A ladder of bounds on the lowest ¹A₁g, ³T₁u and ¹T₁u levels of two electrons on six charges 2/3 (regular octahedron, R = 2.5 bohr)

Two electrons move in the continuum around fixed point charges: X(1) and X(2) are the poles of a regular octahedron with every edge R, and X(3), X(4), X(5) and X(6) go round its equator, where R = 2.5. In atomic units Ĥ = h₁ + h₂ + 1/r₁₂, with h = −∇²/2 − (2/3)/r_X(1) − (2/3)/r_X(2) − (2/3)/r_X(3) − (2/3)/r_X(4) − (2/3)/r_X(5) − (2/3)/r_X(6). Energies omit the Coulomb energy among the centres, 12·(4/9)/2.5 + 3·(4/9)/3.536 ≈ 2.510. The point group is Oh, with X(1) at (0, 1.77, 0) and the others placed by symmetry. In each of the sectors ¹A₁g (totally symmetric), ³T₁u (transforming like z) and ¹T₁u, the levels are E₀ ≤ E₁ ≤ …, with each multiplet counted once. Enclose E₀.

Bounds are rounded outwards (lower ones and ρ down, upper ones up). Percentage gaps come from the printed numbers.

The simplest bound unites the centres. With the hydrogen-like g_A = −∇²/2 − 4/r_A, h = (1/6)g_X(1) + (1/6)g_X(2) + (1/6)g_X(3) + (1/6)g_X(4) + (1/6)g_X(5) + (1/6)g_X(6), so dropping the repulsion and filling each g's shells gives at least −16 for singlets (1s²) and −10 for triplets (1s 2s). The states of h below −0.37 are counted by the eigenvalues above 1 of its Birman–Schwinger kernel. Expanding that in 1710 Sturmians, with a bound on the rest, shows that eigenvalue number 30 is at most 0.94, so there are only 29: 3×a₁g + 4×t₁u + 2×eg + 2×t₂g + t₂u + a₂u. Gaussian orbitals |i⟩ approximate those, and a₁g + eg + t₂g more allow for correlation. Bounds on their residuals prove h ≥ Σ eᵢ|i⟩⟨i| − 0.37(1 − P), where P projects on all 35. These are the main ones used below, with their radius about the centre of charge and their e:

orbital | √⟨r²⟩ | e
1a₁g | 1.79 | −1.7392
1t₁u | 2.33 | −1.2793
1eg | 2.87 | −0.9139
2a₁g | 3.61 | −0.8572
2t₁u | 4.7 | −0.6453
3t₁u | 4.6 | −0.5095
3a₁g | 6.3 | −0.4985

¹A₁g has 4·5/2 (a₁g⊗a₁g) + 4·5/2 (t₁u⊗t₁u) + 3·4/2 (eg⊗eg) + 3·4/2 (t₂g⊗t₂g) + 1·2/2 (t₂u⊗t₂u) + 1·2/2 (a₂u⊗a₂u) = 34 configurations. ³T₁u has 4·4 (a₁g⊗t₁u) + 4·3 (t₁u⊗eg) + 4·3 (t₁u⊗t₂g) + 3·1 (eg⊗t₂u) + 3·1 (t₂g⊗t₂u) + 3·1 (t₂g⊗a₂u) = 49 configurations. ¹T₁u has 4·4 (a₁g⊗t₁u) + 4·3 (t₁u⊗eg) + 4·3 (t₁u⊗t₂g) + 3·1 (eg⊗t₂u) + 3·1 (t₂g⊗t₂u) + 3·1 (t₂g⊗a₂u) = 49 configurations. Without repulsion a configuration has its bare energy, the sum of its e. A state with an electron outside P is only known to lie above −1.7392 − 0.37 = −2.1092, a ceiling on every bound from these orbitals. Bazley's projection restores part of the repulsion: by Cauchy–Schwarz, 1/r₁₂ is at least the operator that is (Q r₁₂ Q)⁻¹ on a set Q of configurations and 0 elsewhere, so that replacement lowers every level.

Alone in Q, a configuration is lifted by 1/⟨r₁₂⟩, which is less than its true ⟨1/r₁₂⟩, while the others stay at their bare energies. The lowest few are:

sector | configuration | bare | ⟨r₁₂⟩ | bare + 1/⟨r₁₂⟩ | ⟨1/r₁₂⟩
¹A₁g | (1a₁g)² | −1.7392 − 1.7392 = −3.4784 | 2.335 | −3.05 | 0.544
¹A₁g | 1a₁g 2a₁g | −1.7392 − 0.8572 = −2.5964 | 3.661 | −2.32 | 0.387
¹A₁g | (1t₁u)² | −1.2793 − 1.2793 = −2.5586 | 2.925 | −2.22 | 0.506
¹A₁g | 1a₁g 3a₁g | −1.7392 − 0.4985 = −2.2377 | 6.085 | −2.07 | 0.233
³T₁u | 1a₁g 1t₁u | −1.7392 − 1.2793 = −3.0185 | 3.115 | −2.70 | 0.364
³T₁u | 1a₁g 2t₁u | −1.7392 − 0.6453 = −2.3845 | 4.747 | −2.17 | 0.249
³T₁u | 1a₁g 3t₁u | −1.7392 − 0.5095 = −2.2487 | 4.662 | −2.03 | 0.251
³T₁u | 1t₁u 1eg | −1.2793 − 0.9139 = −2.1932 | 3.922 | −1.94 | 0.295
¹T₁u | 1a₁g 1t₁u | −1.7392 − 1.2793 = −3.0185 | 2.336 | −2.59 | 0.552
¹T₁u | 1a₁g 2t₁u | −1.7392 − 0.6453 = −2.3845 | 4.718 | −2.17 | 0.277
¹T₁u | 1a₁g 3t₁u | −1.7392 − 0.5095 = −2.2487 | 4.653 | −2.03 | 0.259
¹T₁u | 1t₁u 1eg | −1.2793 − 0.9139 = −2.1932 | 2.833 | −1.84 | 0.506

With Q made of all configurations of the lowest orbitals (46 s in all), each sector's first two levels are bounded as follows:

orbitals | size of Q in ¹A₁g | E₀ ≥ | E₁ ≥ | size of Q in ³T₁u | E₀ ≥ | E₁ ≥ | size of Q in ¹T₁u | E₀ ≥ | E₁ ≥
1 | 1 | −3.0502 | −2.5964 | 0 | −3.0185 | −2.3845 | 0 | −3.0185 | −2.3845
4 | 2 | −3.0330 | −2.5964 | 1 | −2.6975 | −2.3845 | 1 | −2.5904 | −2.3845
6 | 3 | −3.0319 | −2.5964 | 2 | −2.6949 | −2.3845 | 2 | −2.5815 | −2.3845
7 | 5 | −3.0215 | −2.3039 | 3 | −2.6891 | −2.3845 | 3 | −2.5810 | −2.3845
13 | 8 | −3.0187 | −2.2957 | 8 | −2.6832 | −2.2487 | 8 | −2.5682 | −2.2487
19 | 16 | −3.0160 | −2.2908 | 18 | −2.6817 | −2.1663 | 18 | −2.5667 | −2.1566
29 | 24 | −3.0150 | −2.2892 | 34 | −2.6804 | −2.1635 | 34 | −2.5634 | −2.1535
30 | 28 | −3.0106 | −2.2823 | 38 | −2.6786 | −2.1628 | 38 | −2.5634 | −2.1533
35 | 34 | −3.0092 | −2.2816 | 49 | −2.6776 | −2.1613 | 49 | −2.5592 | −2.1510

For a normalized ψ of K symmetrized correlated Gaussians, λ = ⟨Ĥ⟩ is an upper bound and r = (Ĥ − λ)ψ is the residual. If λ < ρ ≤ E₁, then (Ĥ − E₀)(Ĥ − ρ) ≥ 0, which gives Temple's E₀ ≥ λ − ‖r‖²/(ρ − λ). Even with half its kinetic energy, h is certified to stay above −2. So with T the electrons' kinetic energy and any s > 0, Ĥ + c ≥ (T + s)/2 for c = 4 + s/2. Dividing the product by Ĥ + c discounts the residual's short wavelengths, and gives the weighted bound E₀ ≥ λ − μ(ρ + c)/(ρ − λ) for a certified μ ≥ 2⟨r|(T + s)⁻¹|r⟩. Both norms are rounded up far enough to cover the rounding of λ.

¹A₁g has ρ = −2.282, s = 0.5 and c = 4.25:

K | λ | ‖r‖² | μ | Temple's bound | weighted bound | seconds
1 | −2.969 | 0.297 | 0.0714 | −3.402 | −3.174 | 0.5
2 | −2.9871 | 0.204 | 0.0277 | −3.277 | −3.0645 | 0.9
4 | −2.9953 | 0.125 | 0.00529 | −3.171 | −3.0099 | 2.2
8 | −2.99691 | 0.0458 | 0.00121 | −3.0610 | −3.00025 | 5.3
16 | −2.997352 | 0.0185 | 0.000128 | −3.0233 | −2.997705 | 15
32 | −2.9973914 | 0.00958 | 1.19×10⁻⁵ | −3.0108 | −2.9974242 | 56

In the last row ρ − λ = 0.7153914, so the weighted bound subtracts 1.19×10⁻⁵·1.968/0.7153914 ≤ 0.0000328.

³T₁u has ρ = −2.162, s = 1 and c = 4.5:

K | λ | ‖r‖² | μ | Temple's bound | weighted bound | seconds
1 | −2.614 | 0.265 | 0.0846 | −3.201 | −3.052 | 0.2
2 | −2.649 | 0.233 | 0.0416 | −3.128 | −2.849 | 0.4
4 | −2.6665 | 0.151 | 0.0113 | −2.966 | −2.7189 | 0.9
8 | −2.6701 | 0.0762 | 0.00317 | −2.821 | −2.6847 | 2.3
16 | −2.67145 | 0.0483 | 0.000698 | −2.7663 | −2.67466 | 6.0
32 | −2.671707 | 0.0211 | 9.64×10⁻⁵ | −2.7132 | −2.672150 | 19
64 | −2.6717415 | 0.00776 | 1.09×10⁻⁵ | −2.6870 | −2.6717915 | 72

In the last row ρ − λ = 0.5097415, so the weighted bound subtracts 1.09×10⁻⁵·2.338/0.5097415 ≤ 0.0000500.

¹T₁u has ρ = −2.151, s = 1 and c = 4.5:

K | λ | ‖r‖² | μ | Temple's bound | weighted bound | seconds
1 | −2.480 | 0.302 | 0.0962 | −3.398 | −3.167 | 0.2
2 | −2.508 | 0.275 | 0.0621 | −3.279 | −2.917 | 0.4
4 | −2.528 | 0.200 | 0.0226 | −3.059 | −2.669 | 0.9
8 | −2.5375 | 0.105 | 0.00567 | −2.810 | −2.5720 | 2.4
16 | −2.53981 | 0.0753 | 0.00150 | −2.734 | −2.54888 | 6.7
32 | −2.54033 | 0.0296 | 0.000215 | −2.6164 | −2.54163 | 21
64 | −2.540409 | 0.0123 | 2.50×10⁻⁵ | −2.5720 | −2.540560 | 74

In the last row ρ − λ = 0.389409, so the weighted bound subtracts 2.50×10⁻⁵·2.349/0.389409 ≤ 0.000151.

Here are the lower bounds together. In brackets is each one's gap to the best upper bound, relative to the ionization energy (the ion's ground energy, from a separate trial function, less this level's upper bound: −1.739 + 2.997 = 1.258 for ¹A₁g, −1.739 + 2.671 = 0.932 for ³T₁u, −1.739 + 2.540 = 0.801 for ¹T₁u).

method | ¹A₁g | ³T₁u | ¹T₁u
united centres | −16 (1034%) | −10 (786%) | −16 (1680%)
bare | −3.4784 (38%) | −3.0185 (37%) | −3.0185 (60%)
Bazley, one configuration | −3.0502 (4.2%) | −2.6975 (2.8%) | −2.5904 (6.2%)
Bazley, 35 orbitals | −3.0092 (0.94%) | −2.6776 (0.63%) | −2.5592 (2.3%)
Temple | −3.0108 (1.1%) | −2.6870 (1.6%) | −2.5720 (3.9%)
weighted | −2.9974242 (0.0026%) | −2.6717915 (0.0054%) | −2.540560 (0.019%)
E₀ ∈ | [−2.9974242, −2.9973914] | [−2.6717915, −2.6717415] | [−2.540560, −2.540409]

³T₁u − ¹A₁g is in [0.3255999, 0.3256827], and the first row whose bound on ³T₁u proves that order is "Bazley, one configuration". ¹T₁u − ¹A₁g is in [0.4568314, 0.4570152], and the first row whose bound on ¹T₁u proves that order is "Bazley, one configuration". Adding at most 2.511 for the centres puts ¹A₁g below −0.486, at least 0.041 below separated centres with one 1s electron on a charge 2/3 and one 1s electron on another charge 2/3 (−2/9 − 2/9 = −4/9), which is not the only way to break up. Adding at least 2.510 for the centres puts ³T₁u above −0.162, at least 0.282 above separated centres with one 1s electron on a charge 2/3 and one 1s electron on another charge 2/3. The lowest triplet is ³T₁u, as the same methods give ³Eg ≥ −2.3263, ³A₁g ≥ −2.3200, ³T₂g ≥ −2.2217 and at least −2.2199 in every other sector. The last trial functions have these means, which are not bounds (Σ runs over the electrons, and equivalent centres are averaged):

state | kinetic energy | r₁₂ | 1/r₁₂ | Σ1/r_X(1)
¹A₁g | 0.683 | 2.79 | 0.429 | 1.027
³T₁u | 0.904 | 3.40 | 0.330 | 0.977
¹T₁u | 0.857 | 2.94 | 0.415 | 0.953